Energy bounds for the spin-3/2 Heisenberg chain with bonds from the substitution A → AAB, B → ABB

An infinite chain has spins Sₙ of length 3/2 (ħ = 1). A bond of type A adds Sₙ·Sₙ₊₁ to H, and one of type B adds 0.75 Sₙ·Sₙ₊₁. The letters are those of the infinite word that A → AAB, B → ABB generates. Bound the ground-state energy per site, e.

Bounds are rounded outwards (lower ones down, upper ones up). Gaps come from the printed bounds.

The word begins AABAABABBAABAABABBAABABB. The letter counts transform by [[2, 1], [1, 2]], with leading eigenvalue 3, so A and B have frequencies 1/2 and 1/2. Counting longer words in the substituted ones gives theirs likewise. Share each term equally among the windows of three spins that hold it. H is the sum of the windows' operators, so e is at least the mean of their lowest levels.

bonds | frequency | operator | lowest level
AA | 1/6 | 0.5 S₁·S₂ + 0.5 S₂·S₃ | −3
AB | 1/3 | 0.5 S₁·S₂ + 0.375 S₂·S₃ | −2.6344
BA | 1/3 | 0.375 S₁·S₂ + 0.5 S₂·S₃ | −2.6344
BB | 1/6 | 0.375 S₁·S₂ + 0.375 S₂·S₃ | −2.25

So e ≥ −2.6313.

From above, cut the chain into blocks in symmetrized ground states, so that cut bonds average to zero. For example, open blocks have ground energies −3.750 for A, −2.813 for B, −8.360 for AAB, −8.569 for ABA, −7.721 for ABB and −7.553 for BAB. Optimized cuts give e ≤ −1.643 for blocks of up to 2 spins, −2.028 for 4, −2.215 for 6 and −2.249 for 8. With up to six, the main blocks are ABBAA (33% of the spins), AABAB (33%) and ABBAB (17%). After 6 substitutions A and B become blocks of 729 and 729 spins that tile the chain with the frequencies of A and B. On them, matrix-product states of bond dimension 16 have energies of at most −1805.65 and −1804.95, so the mean energy over the mean length gives e ≤ −2.476.

In the optimized lower bounds below, each window may pass to the next any operator on their common spins, which can beat the shares printed above. A gap is the distance to −2.476, as a fraction of |e| ≈ 2.476.

spins | words | equal shares | gap | optimized | gap | time
3 | 4 | −2.6313 | 6.3% | −2.6313 | 6.3% | 0.3 s
4 | 6 | −2.683 | 8.4% | −2.629 | 6.2% | 0.8 s
5 | 8 | −2.570 | 3.8% | −2.541 | 2.6% | 4 s

Hence −2.541 ≤ e ≤ −2.476. The lower bound comes from the optimized windows of five spins in this table, by a separate certificate that is not printed.